Young-diagram inequalities for an SU(3) strip with four sites, one triangle and one hexagon per cell

For each n ∈ ℤ, the sites aₙ, bₙ, cₙ and dₙ have three states (colours), P swaps two sites, and

H = Σₙ [P(aₙ, bₙ) + P(bₙ, dₙ) + P(aₙ, dₙ) + P(bₙ, bₙ₊₁) + P(cₙ, aₙ₊₁) + P(dₙ, cₙ₊₁)].

Bound the ground-state energy per cell, e, in exact rationals.

Bounds and percentage ranges are rounded outwards (lower ends down, upper ends up), but values after ≈ are rounded to the nearest. The gap and percentages come from the printed bounds.

Averaged over n, let x = ⟨P(aₙ, bₙ) + P(bₙ, dₙ)⟩/2, y = ⟨P(aₙ, dₙ)⟩, z = ⟨P(bₙ, bₙ₊₁)⟩ and u = ⟨P(cₙ, aₙ₊₁) + P(dₙ, cₙ₊₁)⟩/2, so that e = 2x + y + z + 2u. A block here is two groups of sites, with one coupling inside each and one between them. The sum P(A) of all swaps in a group equals Σ(column − row) over the boxes of its Young diagram, which has at most three rows and is written by row lengths. The swaps across are P(A; B) = P(A ∪ B) − P(A) − P(B), and α⊗β → γ gives the diagrams of A, B and A ∪ B. A block's lowest level, averaged over its images under the lattice's symmetries, is a linear inequality on the means, and a linear program combines these.

Single bonds give x ≥ −1, y ≥ −1, z ≥ −1 and u ≥ −1, so e ≥ −2 − 1 − 1 − 2 = −6. Such blocks of three gain nothing in x, y, z and u alone.

Blocks of four sites:
- P(c₁, b₂, d₂; a₂) is least for [21]⊗[1] → [211], at −2 − 0 = −2, so x + y + u ≥ −2 (the last optimum had −3).
- P(a₁, d₁, b₂; b₁) is least for [21]⊗[1] → [211], at −2 − 0 = −2, so 2x + z ≥ −2 (was −3).
- P(b₁, a₂, b₃; b₂) is least for [21]⊗[1] → [211], at −2 − 0 = −2, so x + 2z ≥ −2 (was −3).
Then e = (x + y + u) + (1/3)(2x + z) + (1/3)(x + 2z) + u ≥ −2 − 2/3 − 2/3 − 1 = −13/3 ≈ −4.3333. An optimal point is x = −2/3, y = −1/3, z = −2/3, u = −1.

Blocks of five sites:
- P(b₁, a₂, d₂, b₃; b₂) is least for [22]⊗[1] → [221], at −2 − 0 = −2, tied with [31]⊗[1] → [311], so x + z ≥ −1 (was −4/3).
Then e = (x + y + u) + (x + z) + u ≥ −2 − 1 − 1 = −4. An optimal point is x = 0, y = −1, z = −1, u = −1. Such blocks of six gain nothing in x, y, z and u alone.

Bring in the uncoupled p = ⟨P(dₙ, aₙ₊₂)⟩, which must cancel in the end:
- P(a₁, b₁, c₂, a₃; d₁) is least for [22]⊗[1] → [221], at −2 − 0 = −2, tied with [31]⊗[1] → [311], so x + y + u + p ≥ −2.
- 2P(d₁, a₃; c₂) − P(d₁, a₃) is least for [11]⊗[1] → [111], at 2(−3 + 1) − (−1) = −3, tied with [2]⊗[1] → [21], so 4u − p ≥ −3.
Then e = (3/4)(x + y + u) + (1/4)(x + y + u + p) + (x + z) + (1/4)(4u − p) ≥ −3/2 − 1/2 − 1 − 3/4 = −15/4 = −3.75. An optimal point is x = −1/4, y = −1, z = −3/4, u = −3/4, p = 0.

Bring in the uncoupled q = ⟨P(bₙ, cₙ₊₁) + P(cₙ, bₙ₊₁)⟩/2 and r = ⟨P(aₙ, cₙ₊₁) + P(cₙ, dₙ₊₁)⟩/2, which must cancel in the end:
- 3P(a₂, b₂, d₂; c₁, c₃) + 5P(a₂, b₂, d₂) is least for [111]⊗[11] → [221], at 3(−2 + 3 + 1) + 5×(−3) = −9, tied with [111]⊗[2] → [311] and [21]⊗[2] → [221], so 10x + 5y + 6u + 6q + 6r ≥ −9.
- 2P(c₁, b₂, c₃; a₂, d₂) + P(a₂, d₂) is least for [21]⊗[2] → [221], at 2(−2 − 0 − 1) + 1 = −5, tied with [3]⊗[11] → [311], so 4x + y + 4u + 4r ≥ −5.
- 2P(c₁, b₂; a₂) − P(c₁, b₂) is least for [11]⊗[1] → [111], at 2(−3 + 1) − (−1) = −3, tied with [2]⊗[1] → [21], so 2x + 2u − q ≥ −3.
- 2P(c₁, d₂; a₂) − P(c₁, d₂) is least for [11]⊗[1] → [111], at 2(−3 + 1) − (−1) = −3, tied with [2]⊗[1] → [21], so 2y + 2u − r ≥ −3.
Then e = (5/44)(x + y + u + p) + (3/88)(10x + 5y + 6u + 6q + 6r) + (3/88)(4x + y + 4u + 4r) + (x + z) + (9/44)(2x + 2u − q) + (15/44)(2y + 2u − r) + (5/44)(4u − p) ≥ −5/22 − 27/88 − 15/88 − 1 − 27/44 − 45/44 − 15/44 = −81/22 ≈ −3.6818. An optimal point is x = −1/2, y = −7/11, z = −1/2, u = −17/22, p = −1/11, q = 5/11, r = 2/11.

All two-group blocks of up to six among nine consecutive sites (ordered a₁, b₁, c₁, d₁, a₂, …), with 21 unknowns, give e ≥ −567/155 ≈ −3.6581 from 8 inequalities, a separate certificate that is not printed. The uncoupled p, q and r were picked with hindsight, by trying subsets of the means in this program's certificate.

From above, take products of antisymmetrized blocks. A swap is −1 inside one, and between blocks its mean is the chance of equal colours. Periods of 1, 2 and 3 cells were searched.
- Single sites, repeated every two cells: give colour 1 to a₁, c₁, b₂, colour 2 to b₁, a₂, c₂ and colour 3 to d₁, d₂. Then x = 0, y = 0, z = 0 and u = 0, so e ≤ 0.
- Pairs, repeated every two cells: antisymmetrize a₁d₁ in colours {1, 2}, c₁a₂ in colours {1, 3} and b₂d₂ in colours {1, 2}; give colour 3 to b₁, c₂. Then x = (2×0 + 1/4 − 1)/4 = −3/16, y = (−1 + 1/4)/2 = −3/8, z = 0 and u = (−1 + 2×0 + 1/4)/4 = −3/16, so e ≤ −9/8 = −1.125.
- Up to three sites, repeated every cell: antisymmetrize a₁b₁d₁ in a singlet; give colour 1 to c₁. Then x = −1, y = −1, z = 1/3 and u = 1/3, so e ≤ −2.

Numerically, weighted clusters of 9 sites certify e ≥ −3.354 (0.7 s for the best cluster tried), and a matrix-product state of bond dimension 32 certifies e ≤ −2.865 (5 s). The gap between the rational bounds −567/155 (from all two-group blocks) and −2 is 1.66, about 34% of the best upper bound's depth below the infinite-temperature energy of 2. By the numerical bounds, the rational lower bound's own error is 18 to 48% of that gap.

The matrix-product state has x = −0.780, y = −0.621, z = −0.002, u = −0.342, p = 0.369, q = 0.341 and r = 0.558 (uncertified).

With coupling J on the u bonds, e = 2x + y + z + 2Ju. Leaving out the uncoupled pairs, the inequalities above give:

J | optimal x, y, z, u | e ≥
0 to 1/2 | −1, −1, 0, 0 | −3
1/2 to 4 | 0, −1, −1, −1 | −2 − 2J